A one-dimensional cluster ABCD with contact forces

The real line holds one particle A of mass 1, one particle B of mass 2, one particle C of mass 2 and one particle D of mass 1. H = Σpᵢ²/2mᵢ + Σgᵢⱼδ(xᵢ − xⱼ) over six pairs (ħ = 1), where g(AB) = −1, g(AC) = 1, g(AD) = −1, g(BC) = −2, g(BD) = −2 and g(CD) = 2. Is ABCD stable, and where is the bottom E of its spectrum?

Decimal bounds are rounded outwards (lower ones down, upper ones up). Percentages come from the printed bounds.

A pair of reduced mass μ has the cusp exp(−κ|x|), with κ = −μg: κ(AB) = 1 × 2/3 = 2/3, κ(AC) = −1 × 2/3 = −2/3, κ(AD) = 1 × 1/2 = 1/2, κ(BC) = 2 × 1 = 2, κ(BD) = 2 × 2/3 = 4/3 and κ(CD) = −2 × 2/3 = −4/3. So AB is bound at −½ × 2/3 × 1 = −1/3, AD is bound at −½ × 1/2 × 1 = −1/4, BC is bound at −½ × 2 × 2 = −2 and BD is bound at −½ × 4/3 × 2 = −4/3.

Hall–Post: the internal kinetic energy is the sum of the pairs' relative ones with weights (mᵢ + mⱼ)/6, and each weight divides that pair's energy. Dropping the AC and CD repulsion leaves E ≥ −(1/3)/(1/2) − (1/4)/(1/3) − 2/(2/3) − (4/3)/(1/2) = −85/12 ≥ −7.0834.

Barta: E is at least the least Hψ/ψ of any positive ψ. The product ψ of the six cusps cancels every δ, and decays in each gap at the rate a = Σκ of the pairs spanning it. With vᵢ = −∂ᵢ ln ψ/mᵢ, the twelve orderings up to reflection have
ordering | a | v | Hψ/ψ = −Σ½mv²
ABCD | 1/2, 19/6, 1/2 | −1/2, −4/3, 4/3, 1/2 | −137/36
ABDC | 1/2, 19/6, 0 | −1/2, −4/3, 19/6, 0 | −83/12
ACBD | 1/2, 11/6, 1/2 | −1/2, −2/3, 2/3, 1/2 | −41/36
ACDB | 1/2, 11/6, 4 | −1/2, −2/3, −13/6, 2 | −83/12
ADBC | 1/2, 0, 0 | −1/2, 1/2, 0, 0 | −1/4
ADCB | 1/2, 0, 4 | −1/2, 1/2, −2, 2 | −33/4
BACD | 4, 19/6, 1/2 | −2, 5/6, 4/3, 1/2 | −25/4
BADC | 4, 19/6, 0 | −2, 5/6, 19/6, 0 | −337/36
BCAD | 4, 0, 1/2 | −2, 2, −1/2, 1/2 | −33/4
BDAC | 4, 11/6, 0 | −2, 13/6, 11/6, 0 | −289/36
CABD | 0, 11/6, 1/2 | 0, −11/6, 2/3, 1/2 | −9/4
CBAD | 0, 0, 1/2 | 0, 0, −1/2, 1/2 | −1/4
The least value, in BADC, proves E ≥ −337/36 ≥ −9.3612. The rate between AD and BC is 0, so ψ is not normalizable and is no trial state.

The v need not be a gradient. Squaring ∂ᵢ + mᵢvᵢ proves E ≥ −max Σ½mv² whenever the separation speeds of two neighbours, before and after their exchange, add up to at least −2g: 2 for AB, −2 for AC, 2 for AD, 4 for BC, 4 for BD and −4 for CD. The optimum rounds to this, with v reversed and negated in mirror images.
ordering | v | Σ½mv²
ABCD | −0.88, −1.01, 1.37, 0.18 | 3.3004
ABDC | −0.95, −0.66, 2.28, 0 | 3.48605
ACBD | −1.04, −0.98, 0.67, 1.64 | 3.2949
ACDB | −0.24, −0.06, −1.94, 1.15 | 3.2367
ADBC | −1.42, −1.14, −0.08, 1.35 | 3.4869
ADCB | −0.42, 0.41, −1.29, 1.28 | 3.47475
BACD | −1.36, 0.88, 0.87, 0.11 | 2.99975
BADC | −1.21, 0.5, 1.94, 0 | 3.4709
BCAD | −1.26, 1.25, −0.59, 0.58 | 3.49235
BDAC | −1.31, 1.02, 1.58, 0 | 3.4845
CABD | 0, −1.96, 0.09, 1.76 | 3.4777
CBAD | −1.26, 0.23, 0.18, 1.9 | 3.4617
In ABDC, for instance, AB has 0.29 + 1.71 = 2 with BADC, BD has 2.94 + 1.06 = 4 with ADBC and DC has −2.28 − 1.19 = −3.47 with ABCD. Hence E ≥ −3.49235.

For an upper bound, let the rate in a gap depend freely on the two groups that it separates: a = 0.84 for A–BCD, 3.3 for B–ACD, 1.3 for C–ABD, 1.1 for D–ABC, 3.2 for AB–CD, 2.4 for AC–BD and 1.1 for AD–BC.
ordering | probability, rounded to sum to 1 | v | Σ½mv² | contacts Σga
ABCD | 0.0885 | −0.84, −1.18, 1.05, 1.1 | 3.453 | −0.84 − 6.4 + 2.2 = −5.04
ABDC | 0.0749 | −0.84, −1.18, 1.9, 0.65 | 3.973 | −0.84 − 6.4 + 2.6 = −4.64
ACBD | 0.1181 | −0.84, −0.78, 0.65, 1.1 | 1.989 | 0.84 − 4.8 − 2.2 = −6.16
ACDB | 0.0394 | −0.84, −0.78, −0.9, 1.65 | 4.089 | 0.84 + 4.8 − 6.6 = −0.96
ADBC | 0.2179 | −0.84, −0.26, −0.1, 0.65 | 0.8191 | −0.84 − 2.2 − 2.6 = −5.64
ADCB | 0.0859 | −0.84, −0.26, −1.1, 1.65 | 4.319 | −0.84 + 2.2 − 6.6 = −5.24
BACD | 0.0225 | −1.65, 0.1, 1.05, 1.1 | 4.435 | −3.3 + 3.2 + 2.2 = 2.1
BADC | 0.0191 | −1.65, 0.1, 1.9, 0.65 | 4.955 | −3.3 − 3.2 + 2.6 = −3.9
BCAD | 0.0656 | −1.65, 1.1, 0, 1.1 | 4.538 | −6.6 + 1.1 − 1.1 = −6.6
BDAC | 0.0254 | −1.65, 0.9, 1.1, 0.65 | 4.155 | −6.6 − 2.4 + 1.3 = −7.7
CABD | 0.0763 | −0.65, −1.1, 0.65, 1.1 | 2.055 | 1.3 − 2.4 − 2.2 = −3.3
CBAD | 0.1664 | −0.65, 0.1, 0, 1.1 | 1.038 | −2.6 − 1.1 − 1.1 = −4.8
The unrounded entries give E ≤ −2.4687, and sums of 3, 8 and 24 such functions give −2.5570, −2.6725 and −2.7298 (1.1 s).

Against E ≤ −2.7298, relative gaps are 159% for Hall–Post, 243% for Barta and 27% for the unrounded v, whose bound is −3.4801 (20 ms). Dropping the AC repulsion lowers that to −3.664. Dropping the CD repulsion lowers that to −4.047.

The same bound on the fragments gives thresholds of at least −2.8024 for A + BCD, at least −2.3705 for C + ABD, −9/4 for AD + BC, at least −2.0709 for D + ABC, −4/3 for AC + BD, −1/3 for AB + CD and at least −0.2501 for B + ACD. The upper bound is not below the value for A + BCD, so stability is left open.